A sum of squares for free fermions on a graph of seven sites and nine bonds

The c are fermion operators, and n = c†c. There are N particles. Enclose the lowest eigenvalue E₀ of
  (a) H = n₃ − (2c†₁c₂ + c†₁c₃ + c†₂c₃ + c†₃c₄ + c†₃c₅ + c†₃c₆ + c†₃c₇ + 2c†₄c₇ + 2c†₅c₆ + h.c.); N = 4
  (b) H = −(c†₁c₂ + c†₁c₃ + c†₂c₃ + c†₃c₄ + c†₃c₅ + c†₃c₆ + c†₃c₇ + c†₄c₇ + c†₅c₆ + h.c.); N = 5

Bounds are rounded outwards (lower ones down, upper ones up). Unless stated otherwise, percentages come from the rounded numbers as printed.

(a) The aim is to write the energy as a constant plus squares A†A, whose means cannot be negative. H is unchanged by complex conjugation and the site permutations (1 4 5 2 7 6), (1 2) and (1 4 2 7). Average the ground state over the group that these generate, and write ≃ between operators that then have equal means. Then H ≃ n₃ − 12c†₁c₂ − 12c†₁c₃. Take
  A₁ = c₃
    A₁†A₁ = n₃
  A₂ = 2c†₁ + 2c†₂ + c†₃
    A₂†A₂ = 9 − 4n₁ − 4n₂ − n₃ − (4c†₁c₂ + 2c†₁c₃ + 2c†₂c₃ + h.c.) ≃ 9 − 8n₁ − n₃ − 8c†₁c₂ − 8c†₁c₃
  (Σn − 4) ≃ −4 + 6n₁ + n₃, whose mean is 0
Let W = A₁†A₁ + 3A₂†A₂ + 4(Σn − 4), and compare it with the energy term by term:
operator | coefficient in W | in 2H
c†₁c₂ | 3·(−8) = −24 | −24
c†₁c₃ | 3·(−8) = −24 | −24
n₃ | 1 + 3·(−1) + 4 = 2 | 2
n₁ | 3·(−8) + 4·6 = 0 | 0
1 | 3·9 + 4·(−4) = 11 | 0
So 2H ≃ W − 11. As ⟨W⟩ ≥ 0, E₀ ≥ −11/2 = −5.5.

For an upper bound, take the product (unnormalized; a ket lists its sites' occupations, and its own creation operators stand in the order of those sites):
  |101100⟩ − |101010⟩ + |101001⟩ − 2|100110⟩ + 2|100011⟩ + |011100⟩ − |011010⟩ + |011001⟩ − 2|010110⟩ + 2|010011⟩ − |001110⟩ + |001011⟩ on sites 1, 2, 3, 4, 6 and 7, with ⟨c†₁c₂⟩ = ⟨c†₄c₇⟩ = 11/24, ⟨c†₁c₃⟩ = ⟨c†₂c₃⟩ = ⟨c†₃c₄⟩ = ⟨c†₃c₇⟩ = 1/6, ⟨c†₃c₆⟩ = ⟨n₃⟩ = 1/3
  |1⟩ on site 5
The blocks are created one after another. Between two of them, hopping has mean 0, and densities are independent. This gives −8·(11/24) − 8·(1/6) − 2·(1/3) = −17/3 from the hopping and 1/3 from the site terms. So ⟨H⟩ = −16/3 ≤ −5.3333.

Hence −5.5 ≤ E₀ ≤ −5.3333, a gap of 2.9% of the energy that the trial state gains by hopping (5.667). Numerically (uncertified) E₀ ≈ −5.3723, so the lower bound has 77% of the slack. Of the unrounded lower bound's slack in the ground state, in shares rounded to add up, the squares in turn hold 94%, 6%.

(b) Average as before. Then H ≃ −6c†₁c₂ − 12c†₁c₃. Take
  A₁ = c₁ + c₂ − 4c₃ + 2c₄ + c₅ + c₆ + 2c₇
    A₁†A₁ = n₁ + n₂ + 16n₃ + 4n₄ + n₅ + n₆ + 4n₇ + (c†₁c₂ − 4c†₁c₃ + 2c†₁c₄ + c†₁c₅ + c†₁c₆ + 2c†₁c₇ − 4c†₂c₃ + 2c†₂c₄ + c†₂c₅ + c†₂c₆ + 2c†₂c₇ − 8c†₃c₄ − 4c†₃c₅ − 4c†₃c₆ − 8c†₃c₇ + 2c†₄c₅ + 2c†₄c₆ + 4c†₄c₇ + c†₅c₆ + 2c†₅c₇ + 2c†₆c₇ + h.c.) ≃ 12n₁ + 16n₃ + 12c†₁c₂ − 64c†₁c₃ + 40c†₁c₄
  A₂ = 8c†₁ + 12c†₂ + 7c†₃ + c†₆
    A₂†A₂ = 258 − 64n₁ − 144n₂ − 49n₃ − n₆ − (96c†₁c₂ + 56c†₁c₃ + 8c†₁c₆ + 84c†₂c₃ + 12c†₂c₆ + 7c†₃c₆ + h.c.) ≃ 258 − 209n₁ − 49n₃ − 192c†₁c₂ − 294c†₁c₃ − 40c†₁c₄
  (Σn − 5) ≃ −5 + 6n₁ + n₃, whose mean is 0
Let W = A₁†A₁ + A₂†A₂ + 33(Σn − 5):
operator | in W | in 30H
c†₁c₂ | 12 − 192 = −180 | −180
c†₁c₃ | −64 − 294 = −358 | −360
n₁ | 12 − 209 + 33·6 = 1 | 0
c†₁c₄ | 40 − 40 = 0 | 0
n₃ | 16 − 49 + 33 = 0 | 0
1 | 258 + 33·(−5) = 93 | 0
So 30H ≃ W − 93 − n₁ − 2c†₁c₃. As ⟨W⟩ ≥ 0 and products of n's have means in [0, 1] and the other terms in [−½, ½], E₀ ≥ (−93 − 1 − 1)/30 = −19/6 ≥ −3.1667.

For an upper bound, take the product:
  4|111100⟩ − 3|111010⟩ − 3|111001⟩ − 6|110110⟩ − 6|110101⟩ − 2|101110⟩ − 2|101101⟩ + 2|011110⟩ + 2|011101⟩ on sites 1, 2, 3, 4, 5 and 6, with ⟨c†₁c₂⟩ = −4/61, ⟨c†₁c₃⟩ = ⟨c†₂c₃⟩ = ⟨c†₃c₅⟩ = ⟨c†₃c₆⟩ = 12/61, ⟨c†₃c₄⟩ = 18/61, ⟨c†₅c₆⟩ = 53/122
  |1⟩ on site 7
This gives −2·(−4/61) − 8·(12/61) − 2·(18/61) − 2·(53/122) = −177/61 from the hopping. So ⟨H⟩ = −177/61 ≤ −2.9016.

Hence −3.1667 ≤ E₀ ≤ −2.9016, a gap of 9.1% of the energy that the trial state gains by hopping (2.902). Numerically E₀ ≈ −3.0000, so the lower bound has 63% of the slack. The squares hold 27%, 57%, and the leftover terms 16%.